Which operators carry a lower bound: 6 electrons in 6 orbitals of the molecule NC=C=C=[SiH2] with its N–H6 and N–H7 bonds stretched to 2.55 Å

The molecule C₃H₅NSi (SMILES NC=C=C=[SiH2], with its heavy atoms numbered from the left), with its N–H6 and N–H7 bonds stretched from 1.01 to 2.55 Å. Bond lengths in Å: N–C2 1.41; C2–C3 1.32; C3–C4 1.26. We keep 6 electrons in 6 localized RHF/6-31G orbitals, and freeze the other 38. Filled in the mean field: 1 = σ(H6–N–H7), 2 = s(H6) + s(H7), 3 = π(N–C2–C3). Empty: 4 = σ*(H6–N–H7), 5 = π*(N–C2), 6 = π*(C2–C3–C4).

Let a_p and b_p remove an up and a down electron from orbital p, and E_pq = a_p†a_q + b_p†b_q. Then H = Σ h_pq E_pq + ½ Σ (pq|rs) (E_pq E_rs − δ_qr E_ps) is defined by these rounded integrals, with h_pq = h_qp and (pq|rs) = (qp|rs) = (rs|pq). Any others are set to zero. That can drop small repulsion integrals, apart from their mean field, which we add to h. With that and the rounding, this H is only a model of the active space. Energies are in millihartree.
h11 = −1838, h22 = −1344, h33 = −1794, h44 = −1486, h55 = −1768, h66 = −1044, h12 = −3, h13 = 9, h14 = 312, h23 = −143, h24 = −17, h25 = −182, h26 = −25, h35 = −173, h36 = −123, h45 = 5, h46 = −4, h56 = −13
(11|11) = 434, (11|22) = 260, (11|33) = 295, (11|44) = 346, (11|55) = 417, (11|66) = 202, (22|22) = 286, (22|33) = 186, (22|44) = 306, (22|55) = 239, (22|66) = 165, (33|33) = 409, (33|44) = 223, (33|55) = 378, (33|66) = 346, (44|44) = 363, (44|55) = 317, (44|66) = 170, (55|55) = 509, (55|66) = 254, (66|66) = 472
(12|12) = 57, (14|14) = 131, (15|15) = 22, (23|23) = 14, (24|24) = 135, (25|25) = 44, (26|26) = 17, (35|35) = 97, (36|36) = 67, (45|45) = 30, (56|56) = 21
(11|14) = −125, (11|23) = 45, (11|24) = 9, (11|25) = 54, (11|35) = 86, (11|36) = 33, (22|14) = 33, (22|23) = 13, (22|25) = −24, (22|26) = −25, (22|35) = 28, (22|36) = 8, (33|14) = −86, (33|23) = 12, (33|25) = 57, (33|26) = 27, (33|35) = −32, (33|36) = 41, (33|56) = −47, (44|14) = −15, (44|23) = 27, (44|26) = −28, (44|35) = 55, (44|36) = 21, (55|14) = −141, (55|23) = 51, (55|25) = 89, (55|35) = 81, (55|36) = 54, (55|56) = −28, (66|14) = −34, (66|23) = −23, (66|24) = 10, (66|25) = 26, (66|26) = 54, (66|35) = −57, (66|36) = −52, (66|56) = −14
(12|15) = −12, (12|16) = −10, (12|24) = 82, (12|45) = −37, (12|46) = −19, (13|15) = 9, (14|23) = −24, (14|25) = −67, (14|26) = −18, (14|35) = −47, (14|36) = −15, (14|56) = 11, (15|24) = −32, (16|24) = −17, (23|25) = 14, (23|35) = 28, (23|36) = 15, (24|45) = −51, (24|46) = −30, (25|26) = 13, (25|35) = 28, (25|36) = 9, (25|56) = −8, (26|35) = −9, (26|36) = −16, (35|36) = −11, (35|56) = 25, (36|56) = −26, (45|46) = 13

E₀ is the lowest energy of this finite-basis H for 6 electrons with total spin 0. ⟨H⟩ is linear in the moments γ_pq = ⟨E_pq⟩ and Γ(pq|rs) = ⟨E_pq E_rs⟩ − δ_qr γ_ps, the spin-free one- and two-electron reduced density matrices (RDMs). As H is real, we can take the state to be real, with γ_pq = γ_qp and Γ(pq|rs) = Γ(rs|pq) = Γ(qp|sr). Minimizing ⟨H⟩ over all values of the moments that meet a chosen set of necessary conditions is a semidefinite program, and gives a lower bound (the variational 2-RDM method, or bootstrap).

Our operators are the excitations E_pq, the triplet excitations M_pq = √6 b_p†a_q, the singlet pairs S_pq = b_q a_p + b_p a_q, the triplet pairs T_pq = √6 a_q a_p, the hole pairs S† and T†, and c_p = √2 a_p and c†. The square roots only clear fractions. Averaging a state over all directions of its spin leaves γ and Γ unchanged, so we always do so, for trial states too. Then γ and Γ determine the averages of our operators' products. Normal ordering gives
⟨M_pq†M_rs⟩ = 3δ_pr γ_qs − Γ(qp|rs) − 2Γ(qs|rp)
⟨S_pq†S_rs⟩ = Γ(pr|qs) + Γ(ps|qr)
For holes, add 2δ_pq w_rs + 2δ_rs w_pq − δ_ps w_rq − δ_rq w_ps to each Γ(pq|rs), where w = δ − γ.

The N-representability conditions that we impose are:
- Sum rules, two for the number of electrons and one for the total spin: R = Σ γ_pp − 6, R_pq = Σ_r Γ(pq|rr) − 5γ_pq and V_pq = Σ_r Γ(pr|rq) + γ_pq are zero.
- Box bounds: 0 ≤ γ_pp ≤ 2, 0 ≤ Γ(pp|qq) ≤ 4, and any other γ is within ±1 and Γ within ±2.
- ⟨A†A⟩ ≥ 0 for each single operator A above.
- The square O†O has ⟨O†O⟩ ≥ 0 for every real combination O of the operators in a chosen basis, so that their moment matrix ⟨A†B⟩ is positive semidefinite. It has a block for each type of operator, and the constant 1 counts as type E. Complete blocks give the P (S, T), Q (S†, T†) and G (E, M) conditions.

This H is small enough to diagonalize, so we do that first. To make a trial state, we take the main kets of the exact lowest state, and optimize and round their amplitudes. This trial state, which we don't normalize, gives an upper bound. In its kets, pq creates the singlet pair a_p†b_q† + a_q†b_p†, and pp creates a_p†b_p†.
ψ = 50|11 22 33⟩ + 19|11 25 33⟩ − 18|22 33 44⟩ − 16|12 33 45⟩ − 11|11 33 44⟩ − 11|11 33 55⟩ − 10|25 33 44⟩ + 9|14 22 33⟩ + 9|33 44 55⟩ − 6|12 33 46⟩ + 5|11 26 33⟩ − 4|11 22 55⟩ + 4|11 23 55⟩ − 4|11 33 56⟩ − 4|14 33 55⟩ − 4|26 33 44⟩ − 3|11 22 66⟩ − 3|22 33 55⟩ − 3|23 44 55⟩ + 3|33 44 56⟩ − 2|11 23 66⟩ − 2|11 25 66⟩ − 2|11 33 66⟩ − 2|12 34 55⟩ + 2|14 25 33⟩ − |11 25 36⟩ + |11 26 35⟩ + |12 34 66⟩ + |12 36 45⟩ + |12 45 66⟩ + |12 46 55⟩ + |14 22 35⟩ − |14 33 56⟩ + |23 44 66⟩ + |25 36 44⟩ + |33 44 66⟩
Its energy is U ≈ −6197.197, and its correlation energy, counted from its first ket, is 196. The orbitals hold 1.50, 1.44, 1.97, 0.54, 0.48 and 0.07 electrons. By the gap we mean U minus the lower bound, and by a gain or loss a rise or fall of the lower bound. We also use E₀ to judge our progress and decide when to stop.

We start with all 157 operators in the basis. The bound is then −6222.22, and the gap is 25.02. Adding the T1 and T2 conditions as well, ⟨O†O + OO†⟩ ≥ 0 for every cubic O, would leave 8.90. The question is which of our operators the bound needs, if we let the gap grow to a limit of about 82. Choices are made before rounding, and ties or very near ties are broken arbitrarily. Gains, losses and computed bounds follow from the rounded gaps, so a very small gain or loss shows as zero. Moments, matrix entries, weights and other diagnostics are each rounded from unrounded values, so they can disagree in the last digits, or show as zero when small. Numbers are computed in floating point unless they are called proved. Proved bounds are rounded outwards, and the windows between them come from the printed numbers, as do percentages. By the minimizer we mean the optimal moments, taken near their analytic centre if they aren't unique.

Leaving aside the smallest blocks:
block | operators | gap without it | gap with no other block
E | 37 | 327 | 100.0
M | 36 | 29.15 | 2467
S | 21 | 32.2 | 3681
S† | 21 | 33.7 | 3648
T | 15 | 25.25 | 11660
T† | 15 | 25.18 | 11645

The dual solution is a certificate: it writes ⟨H⟩ as the bound plus nonnegative terms, such as weighted squares. A term's slack is its value in ψ, so the slacks add up to the gap and show where the bound, or ψ, falls short. In a tight certificate, an operator's square can therefore have a large weight only if the operator nearly annihilates ψ. A certificate's split into squares isn't unique, so squares that we quote in different places can come from different splits.

These are some of the certificate's main squares:
weight | operator | slack
86 | E44 + 0.83 E22 + 0.64 E11 − 2.87 + … | 1.6
72 | E35 − 0.77 E14 + 0.74 E55 + 0.58 E25 + … | 3.8
52 | S24† + 0.83 S12† − 0.28 S45† − 0.14 S46† + … | 0.6
43 | E24 + 0.64 E42 − 0.59 E45 + 0.58 E12 + … | 1.1
38 | S14† + 0.58 S22† − 0.42 S25† + 0.27 S44† + … | 0.5
22 | M36 − 0.73 M35 − 0.44 M22 − 0.44 M44 + … | 2.2
17 | M66 + 0.86 M11 + 0.79 M22 + 0.62 M55 + … | 0.9
15 | S11† + 0.89 S22† + 0.61 S44† + 0.26 S35† + … | 0.5
The sum E11 + E44 counts the electrons in σ(H6–N–H7) and σ*(H6–N–H7) together, and that number fluctuates much less than its parts: its variance is 0.087 in ψ, against 0.52 for E44 alone.
Since E35 puts an electron into the nearly full π(N–C2–C3), it nearly annihilates ψ, and its square averages to only 0.026 there.
To see why S24† and S12† go together, note that S24†|11 25 33⟩ = 0.5 S12†|12 33 45⟩. These kets have amplitudes 19 and −16 in ψ, so they cancel in S24† + 0.59 S12†. Its square averages to 0.10 in ψ, against 0.28 for S24† alone.

Losses from leaving out sum rules instead: the R_pp → 0.00; the other R_pq → 0.00; the spin rules → 2.15; all but R → 2.62.

We first remove the whole of blocks T, T†, c and c†, which leaves a gap of 25.83. We then try removing each operator in turn, and drop E33, M13, M16, M31, M33, M43, M45, M54, M61, M64, S13 and S13†, which add little. That leaves a gap of 26.22. From here we remove one operator at a time. Removing an operator is like adding an infinite ε to its diagonal entry in the moment matrix. As ε grows, the bound falls at the rate Z, the operator's diagonal entry in the certificate's Gram matrix. But Z shrinks as other operators take over, at first over the range r = −Z/(dZ/dε). So Zr is a rough guide to the loss. It is usually too low, and far too low if the others can't take over fully. One extra solve gives Z and r for every operator, from the interior-point solver's Hessian on the central path at a barrier weight of gap/200. The first time, we try every removal by solving again. After that we try the four with the least Zr, five at random, and those that lost least when last tried. We take the one that loses least, and the tables show it with a random sample of the others that we tried.

Next we remove these, with the gap after each: M24 → 26.25; S45 → 26.29; M15 → 26.37; M42 → 26.44; M56 → 26.57; S34 → 26.74; M32 → 26.91; M23 → 27.04; S56† → 27.21; S14 → 27.44; M65 → 27.72.

With 92 operators left, the gap is 27.72. We try 10 removals, and show 5.
operator | Z | r | Zr | loss
E11 | 65 | 0.13 | 8.5 | 29.3
E43 | 0.30 | 1.1 | 0.33 | 0.34
E55 | 53 | 0.29 | 15 | 142.4
M11 | 7.6 | 0.057 | 0.43 | 0.71
M26 | 1.7 | 0.11 | 0.19 | 0.19
We remove M26, which moves an electron from π*(C2–C3–C4) to s(H6) + s(H7) and flips its spin.

With 91 operators left, the gap is 27.91. We try 12 removals, and show 7.
operator | Z | r | Zr | loss
E43 | 0.30 | 1.1 | 0.33 | 0.34
E51 | 1.9 | 0.55 | 1.0 | 1.76
M34 | 2.3 | 0.15 | 0.35 | 0.25
S16 | 3.8 | 0.073 | 0.28 | 0.16
S23 | 0.72 | 1.1 | 0.79 | 1.32
S56 | 27 | 0.14 | 3.8 | 2.9
S12† | 40 | 0.42 | 17 | 8.7
We remove S16, which takes a singlet pair from σ(H6–N–H7) and π*(C2–C3–C4).
The new minimizer has Γ(11|56) = 0.08 (0.17 in ψ; coefficient 0 in ⟨H⟩) and Γ(22|44) = 0.46 (0.59 in ψ). For A = S16, B = S24, C = S15 and D = S12,
⟨A†A⟩ = Γ(11|66) + Γ(16|61) = 0.030
⟨A†B⟩ = Γ(12|64) + Γ(14|62) = 0.0494, ⟨B†B⟩ = Γ(22|44) + Γ(24|42) = 0.171
⟨A†C⟩ = Γ(11|56) + Γ(15|61) = 0.004, ⟨B†C⟩ = Γ(12|54) + Γ(14|52) = 0.148, ⟨C†C⟩ = Γ(11|55) + Γ(15|51) = 0.222
⟨A†D⟩ = Γ(11|26) + Γ(12|61) = 0.048, ⟨B†D⟩ = Γ(12|24) + Γ(14|22) = −0.089, ⟨C†D⟩ = Γ(11|25) + Γ(12|51) = 0.13, ⟨D†D⟩ = Γ(11|22) + Γ(12|21) = 1.55
So O = A − 0.8B + 0.5C − 0.1D has ⟨O†O⟩ = −0.020, against 0.025 in ψ.

Next we remove these, with the gap after each: M34 → 28.32; M46 → 28.47; S15 → 28.85; E43 → 29.22.

With 86 operators left, the gap is 29.22. We try 11 removals, and show 5.
operator | Z | r | Zr | loss
M41 | 0.51 | 1.1 | 0.56 | 0.9
M51 | 0.13 | 2.2 | 0.29 | 0.57
M55 | 4.0 | 0.067 | 0.27 | 0.43
M62 | 0.18 | 2.2 | 0.40 | 0.71
S36† | 5.6 | 0.047 | 0.26 | 0.38
We remove S36†, which puts a singlet pair into π(N–C2–C3) and π*(C2–C3–C4).
The new minimizer has Γ(33|55) = 0.82 (0.92 in ψ) and Γ(23|35) = −0.24 (−0.30 in ψ; coefficient 56 in ⟨H⟩). For A = S35†, B = S36†, C = S23† and D = S25†,
⟨A†A⟩ = 2 − γ33 − γ55 + Γ(33|55) + Γ(35|53) = 0.0209
⟨A†B⟩ = −γ56 + Γ(33|56) + Γ(35|63) = 0.0319, ⟨B†B⟩ = 2 − γ33 − γ66 + Γ(33|66) + Γ(36|63) = 0.046
⟨A†C⟩ = −γ25 + Γ(23|35) + Γ(25|33) = 0.0115, ⟨B†C⟩ = −γ26 + Γ(23|36) + Γ(26|33) = −0.001, ⟨C†C⟩ = 2 − γ22 − γ33 + Γ(22|33) + Γ(23|32) = 0.042
⟨A†D⟩ = −γ23 + Γ(23|55) + Γ(25|53) = −0.020, ⟨B†D⟩ = Γ(23|56) + Γ(26|53) = −0.014, ⟨C†D⟩ = −γ35 + Γ(22|35) + Γ(23|52) = 0.098, ⟨D†D⟩ = 2 − γ22 − γ55 + Γ(22|55) + Γ(25|52) = 0.53
So O = A − 0.6B − 0.5C + 0.1D has ⟨O†O⟩ = −0.0092, against 0.015 in ψ.

Next we remove these, with the gap after each: S24 → 30.0; S12 → 30.0; S46 → 30.1.

With 82 operators left, the gap is 30.1. We try 10 removals, and show 6.
operator | Z | r | Zr | loss
E11 | 71 | 0.15 | 11 | 38.6
E42 | 26 | 0.60 | 16 | 18.9
E64 | 1.8 | 0.34 | 0.61 | 0.9
M44 | 4.0 | 0.070 | 0.28 | 0.5
M55 | 4.2 | 0.071 | 0.30 | 0.5
S24† | 52 | 0.23 | 12 | 7.7
We remove M44, which flips the spin in σ*(H6–N–H7).

Next we remove these, with the gap after each: M55 → 30.6; M22 → 30.9.

With 79 operators left, the gap is 30.9. We try 10 removals, and show 8.
operator | Z | r | Zr | loss
E12 | 20 | 0.31 | 6.2 | 11.4
E13 | 1.0 | 0.38 | 0.38 | 0.5
E45 | 20 | 0.36 | 7.2 | 12.0
E46 | 29 | 0.27 | 7.8 | 6.5
E61 | 0.46 | 0.90 | 0.41 | 0.5
M11 | 0.42 | 0.59 | 0.25 | 0.2
M12 | 2.4 | 0.48 | 1.2 | 1.6
M62 | 0.18 | 2.3 | 0.41 | 0.6
We remove M11, which flips the spin in σ(H6–N–H7).
The new minimizer has Γ(11|22) = 2.42 (2.29 in ψ) and Γ(11|12) = 0.06 (0.00 in ψ; coefficient 0 in ⟨H⟩). For A = M12, B = M21, C = M11 and D = M51,
⟨A†A⟩ = 3γ22 − 2Γ(11|22) − Γ(12|21) = 0.367
⟨A†B⟩ = −3Γ(12|12) = −0.357, ⟨B†B⟩ = 3γ11 − 2Γ(11|22) − Γ(12|21) = 0.561
⟨A†C⟩ = 3γ12 − 3Γ(11|12) = −0.132, ⟨B†C⟩ = −3Γ(11|12) = −0.188, ⟨C†C⟩ = 3γ11 − 3Γ(11|11) = 0.68
⟨A†D⟩ = −3Γ(12|15) = −0.20, ⟨B†D⟩ = −2Γ(11|25) − Γ(12|51) = −0.63, ⟨C†D⟩ = −3Γ(11|15) = 0.13, ⟨D†D⟩ = 3γ11 − 2Γ(11|55) − Γ(15|51) = 3.83
So O = A + 0.9B + 0.4C + 0.2D has ⟨O†O⟩ = −0.086, against 0.69 in ψ.

Next we remove these, with the gap after each: E13 → 31.5; E61 → 32.0; M51 → 32.6; M66 → 33.2; M36 → 33.5; M63 → 33.5.

With 72 operators left, the gap is 33.5. We try 9 removals, and show 8.
operator | Z | r | Zr | loss
E51 | 2.1 | 0.62 | 1.3 | 2.4
E62 | 1.1 | 1.0 | 1.1 | 1.9
M25 | 2.0 | 0.33 | 0.66 | 1.9
M35 | 2.8 | 0.16 | 0.45 | 0.5
M53 | 0.14 | 2.3 | 0.32 | 0.3
M62 | 0.14 | 2.4 | 0.34 | 0.5
S24† | 56 | 0.24 | 13 | 8.5
S45† | 6.5 | 0.83 | 5.4 | 7.0
We remove M53, which moves an electron from π(N–C2–C3) to π*(N–C2) and flips its spin.

Next we remove these, with the gap after each: M35 → 34.1; M62 → 34.6; S11 → 35.4; S44 → 35.6.

With 67 operators left, the gap is 35.6. We try 10 removals, and show 8.
operator | Z | r | Zr | loss
E35 | 84 | 0.22 | 18 | 83.6
E52 | 8.5 | 1.8 | 15 | 26.9
E56 | 31 | 0.18 | 5.6 | 11.4
E62 | 1.1 | 1.0 | 1.1 | 2.0
M14 | 1.5 | 0.41 | 0.62 | 2.2
M21 | 1.5 | 0.47 | 0.71 | 1.5
M25 | 1.5 | 0.37 | 0.56 | 1.8
S16† | 1.8 | 0.41 | 0.74 | 1.1
We remove S16†, which puts a singlet pair into σ(H6–N–H7) and π*(C2–C3–C4).
The new minimizer has Γ(11|55) = 0.46 (0.60 in ψ) and Γ(11|56) = 0.07 (0.17 in ψ; coefficient 0 in ⟨H⟩). For A = S15†, B = S34†, C = S24† and D = S16†,
⟨A†A⟩ = 2 − γ11 − γ55 + Γ(11|55) + Γ(15|51) = 0.18
⟨A†B⟩ = Γ(13|54) + Γ(14|53) = −0.059, ⟨B†B⟩ = 2 − γ33 − γ44 + Γ(33|44) + Γ(34|43) = 0.04
⟨A†C⟩ = Γ(12|54) + Γ(14|52) = 0.126, ⟨B†C⟩ = −γ23 + Γ(23|44) + Γ(24|43) = −0.03, ⟨C†C⟩ = 2 − γ22 − γ44 + Γ(22|44) + Γ(24|42) = 0.16
⟨A†D⟩ = −γ56 + Γ(11|56) + Γ(15|61) = −0.16, ⟨B†D⟩ = Γ(13|64) + Γ(14|63) = −0.08, ⟨C†D⟩ = Γ(12|64) + Γ(14|62) = 0.09, ⟨D†D⟩ = 2 − γ11 − γ66 + Γ(11|66) + Γ(16|61) = 0.42
So O = A + 0.9B − 0.7C + 0.6D has ⟨O†O⟩ = −0.16, against 0.18 in ψ.

Next we remove these, with the gap after each: M12 → 37.9; M21 → 38.0; S22 → 39.0; S25 → 40.2.

With 62 operators left, the gap is 40.2. We try 12 removals, and show 6.
operator | Z | r | Zr | loss
E23 | 2.2 | 0.66 | 1.5 | 1.5
E25 | 38 | 1.4 | 53 | 86.2
E42 | 34 | 1.1 | 37 | 49.3
S36 | 89 | 0.13 | 12 | 4.2
S11† | 12 | 0.53 | 6.4 | 8.5
S23† | 13 | 0.12 | 1.6 | 0.9
We remove S23†, which puts a singlet pair into s(H6) + s(H7) and π(N–C2–C3). That makes the constant matter more: its loss rises from 30.5 to 64.2.
The new minimizer has Γ(23|34) = 0.04 (0.00 in ψ; coefficient 0 in ⟨H⟩) and Γ(22|33) = 2.80 (2.85 in ψ). For A = S23†, B = S34† and C = S55†,
⟨A†A⟩ = 2 − γ22 − γ33 + Γ(22|33) + Γ(23|32) = 0
⟨A†B⟩ = −γ24 + Γ(23|34) + Γ(24|33) = 0.08, ⟨B†B⟩ = 2 − γ33 − γ44 + Γ(33|44) + Γ(34|43) = 0.07
⟨A†C⟩ = 2Γ(25|35) = −0.28, ⟨B†C⟩ = 2Γ(35|45) = 0.06, ⟨C†C⟩ = 4 − 4γ55 + 2Γ(55|55) = 2.52
So O = A − 0.6B + 0.1C has ⟨O†O⟩ = −0.11, against 0.022 in ψ.

Next we remove these, with the gap after each: S34† → 41.7; E64 → 42.9; S26† → 44.5; S35 → 46.1; S23 → 47.7.

With 56 operators left, the gap is 47.7. We try 9 removals, and show 7.
operator | Z | r | Zr | loss
E54 | 14 | 1.0 | 14 | 83.3
E62 | 4.3 | 1.7 | 7.3 | 16.5
M14 | 1.2 | 0.50 | 0.60 | 2.7
M25 | 2.2 | 0.40 | 0.88 | 2.7
M52 | 0.41 | 1.8 | 0.74 | 2.2
S55 | 5.9 | 0.41 | 2.4 | 1.7
S44† | 7.9 | 1.1 | 8.7 | 10.7
We remove S55, which takes a singlet pair from π*(N–C2).
The new minimizer has Γ(55|56) = 0.089 (0.03 in ψ; coefficient −56 in ⟨H⟩), Γ(25|65) = −0.08 (−0.04 in ψ; coefficient −16 in ⟨H⟩), Γ(25|66) = 0.04 (−0.01 in ψ; coefficient 52 in ⟨H⟩), Γ(22|66) = 0.14, Γ(26|62) = −0.06, Γ(26|65) = 0.02, Γ(55|55) = 0.07, Γ(55|66) = 0.05 and Γ(56|65) = 0.03. For O = S55 − S56 + 0.9 S26,
⟨O†O⟩ = 2Γ(55|55) + [Γ(55|66) + Γ(56|65)] + 0.81[Γ(22|66) + Γ(26|62)] − 4Γ(55|56) + 3.6Γ(25|65) − 1.8[Γ(25|66) + Γ(26|65)] = 0.14 + 0.08 + 0.06 − 0.36 − 0.29 − 0.11 = −0.48, against 0.076 in ψ.

Next we remove these, with the gap after each: S56 → 49.6; S26 → 51.9.

With 53 operators left, the gap is 51.9. We try 8 removals, and show 7.
operator | Z | r | Zr | loss
E66 | 68 | 0.67 | 46 | 628
M14 | 1.1 | 0.51 | 0.56 | 2.4
M41 | 0.65 | 1.6 | 1.0 | 3.1
M52 | 0.43 | 1.8 | 0.77 | 2.2
S33 | 0.26 | 2.4 | 0.62 | 1.0
S25† | 8.4 | 0.86 | 7.2 | 10.4
S35† | 10 | 0.26 | 2.6 | 3.2
We remove S33, which takes a singlet pair from π(N–C2–C3). That makes E63 matter more: its loss rises from 12.8 to 17.6.
The new minimizer has Γ(36|36) = −0.236 (−0.10 in ψ; coefficient 67 in ⟨H⟩), Γ(33|33) = 1.88 and Γ(66|66) = 0.018. For O = S66 + 0.1 S33,
⟨O†O⟩ = 2Γ(66|66) + 0.02Γ(33|33) + 0.4Γ(36|36) = 0.036 + 0.038 − 0.094 = −0.020, against 0.026 in ψ.

Next we remove these, with the gap after each: S66 → 54.5; S36 → 54.5; M52 → 56.8.

With 49 operators left, the gap is 56.8. We try 9 removals, and show 8.
operator | Z | r | Zr | loss
E15 | 27 | 0.62 | 17 | 23.0
E41 | 31 | 2.3 | 71 | 115.9
E52 | 11 | 2.2 | 24 | 43.2
E62 | 4.2 | 2.0 | 8.4 | 19.4
M14 | 0.57 | 0.61 | 0.35 | 0.6
M25 | 1.8 | 0.30 | 0.54 | 0.6
S14† | 24 | 0.29 | 7.0 | 6.1
S15† | 4.4 | 0.32 | 1.4 | 2.5
We remove M14, which moves an electron from σ*(H6–N–H7) to σ(H6–N–H7) and flips its spin.
The new minimizer has Γ(12|54) = 0.13 (0.28 in ψ; coefficient −74 in ⟨H⟩) and Γ(14|25) = 0.48 (0.29 in ψ; coefficient −134 in ⟨H⟩). For A = M25, B = M14 and C = M41,
⟨A†A⟩ = 3γ55 − 2Γ(22|55) − Γ(25|52) = 0.54
⟨A†B⟩ = −2Γ(12|54) − Γ(14|52) = −0.12, ⟨B†B⟩ = 3γ44 − 2Γ(11|44) − Γ(14|41) = 1.10
⟨A†C⟩ = −Γ(14|25) − 2Γ(15|24) = −1.36, ⟨B†C⟩ = −3Γ(14|14) = 1.76, ⟨C†C⟩ = 3γ11 − 2Γ(11|44) − Γ(14|41) = 4.13
So O = A − 0.7B + 0.6C has ⟨O†O⟩ = −0.38, against 0.71 in ψ.

Next we remove these, with the gap after each: M25 → 57.4; M41 → 57.4; S15† → 59.4; S46† → 62.8; S14† → 67.5.

With 43 operators left, the gap is 67.5. We try 10 removals, and show 6.
operator | Z | r | Zr | loss
E14 | 105 | 2.8 | 294 | 445
E34 | 19 | 0.31 | 5.9 | 9.8
E55 | 69 | 1.6 | 110 | 590
E65 | 13 | 0.72 | 9.4 | 44.2
S24† | 5.8 | 0.38 | 2.2 | 1.8
S66† | 1.1 | 2.7 | 3.0 | 5.8
We remove S24†, which puts a singlet pair into s(H6) + s(H7) and σ*(H6–N–H7).
The new minimizer has Γ(12|21) = −1.09 (−0.80 in ψ; coefficient 57 in ⟨H⟩) and Γ(22|44) = 0.32 (0.59 in ψ). For A = S12†, B = S24† and C = S45†,
⟨A†A⟩ = 2 − γ11 − γ22 + Γ(11|22) + Γ(12|21) = 0.53
⟨A†B⟩ = −γ14 + Γ(12|24) + Γ(14|22) = −0.39, ⟨B†B⟩ = 2 − γ22 − γ44 + Γ(22|44) + Γ(24|42) = 0.21
⟨A†C⟩ = Γ(14|25) + Γ(15|24) = 0.81, ⟨B†C⟩ = −γ25 + Γ(24|45) + Γ(25|44) = −0.16, ⟨C†C⟩ = 2 − γ44 − γ55 + Γ(44|55) + Γ(45|54) = 1.43
So O = A + 0.9B − 0.4C has ⟨O†O⟩ = −0.31, against 0.038 in ψ.

With 42 operators left, the gap is 69.3. We try 10 removals, and show 6.
operator | Z | r | Zr | loss
1 | 1579 | 0.11 | 174 | 718
E63 | 6.4 | 2.2 | 14 | 25.4
S22† | 2.8 | 0.69 | 1.9 | 5.8
S25† | 3.0 | 0.67 | 2.0 | 5.0
S44† | 1.8 | 1.6 | 2.9 | 6.4
S66† | 1.1 | 2.7 | 3.0 | 5.7
We remove S25†, which puts a singlet pair into s(H6) + s(H7) and π*(N–C2).
The new minimizer has γ25 = 0.11 (0.31 in ψ; coefficient −364 in ⟨H⟩) and Γ(23|53) = −0.13 (0.03 in ψ; coefficient 56 in ⟨H⟩). For A = S22†, B = S25† and C = S33†,
⟨A†A⟩ = 4 − 4γ22 + 2Γ(22|22) = 0.30
⟨A†B⟩ = −2γ25 + 2Γ(22|25) = 0.47, ⟨B†B⟩ = 2 − γ22 − γ55 + Γ(22|55) + Γ(25|52) = 0.48
⟨A†C⟩ = 2Γ(23|23) = 0.22, ⟨B†C⟩ = 2Γ(23|53) = −0.25, ⟨C†C⟩ = 4 − 4γ33 + 2Γ(33|33) = 0.26
So O = A − 0.9B − 0.8C has ⟨O†O⟩ = −0.70, against 0.26 in ψ.

Next we remove S22†, which leaves a gap of 78.0.

Every removal that we try now would take the gap past our limit, so we stop. A check of all the removals shows that the cheapest, of S35†, would raise it to 82.6. We end with these 40 operators, for which the bound is −6275.2 and the gap is 78.0:
Block E: all but E13, E33, E43, E61 and E64
Block S†: S11†, S12†, S33†, S35†, S44†, S45†, S55†, S66†

Losses don't add. Two operators that can stand in for each other lose more together than the sum, and two that need each other lose less. We try a random 40 of the 623 pairs that share an orbital or a block. These are the three that lose most relative to the sum, the two that lose least, and three more at random:
A | B | without A | without B | without both
1 | E44 | 731 | 1197 | 1255
E11 | E26 | 696 | 138.7 | 783
E32 | E52 | 89.9 | 175.0 | 341
E34 | E56 | 7.7 | 115.5 | 122.0
E35 | E53 | 330 | 69.8 | 1840
E36 | S66† | 283 | 5.0 | 386
E45 | E52 | 69.1 | 175.0 | 191.5
S44† | S55† | 6.0 | 10.4 | 16.7

The sum-of-squares certificate for the conditions that we chose, rounded to rational numbers and verified in exact arithmetic, proves E₀ ≥ −6275.2. These are some of its main squares:
weight | operator | slack
140 | E44 + 0.91 E22 + 0.69 E11 − 3.14 + … | 11
128 | E36 − 0.62 E66 − 0.2 E56 + 0.21 + … | 10
97 | E14 − 0.58 E11 − 0.56 E35 + 0.53 E41 + … | 9
93 | E24 + 0.73 E42 + 0.54 E21 + 0.48 E12 + … | 6
60 | E35 + 0.51 E55 + 0.37 E32 − 0.58 + … | 4
8.5 | S12† − 0.54 S45† − 0.19 S11† + 0.05 S55† + … | 3
Since E36 puts an electron into the nearly full π(N–C2–C3), it nearly annihilates ψ, and its square averages to only 0.017 there.

With the trial state, we have proved −6275.2 ≤ E₀ ≤ −6197.1, a window of 78.1, or 40% of ψ's correlation energy. Our earlier diagonalization gave E₀ ≈ −6204.8, so the lower bound is off by 70.4 and the upper by 7.7.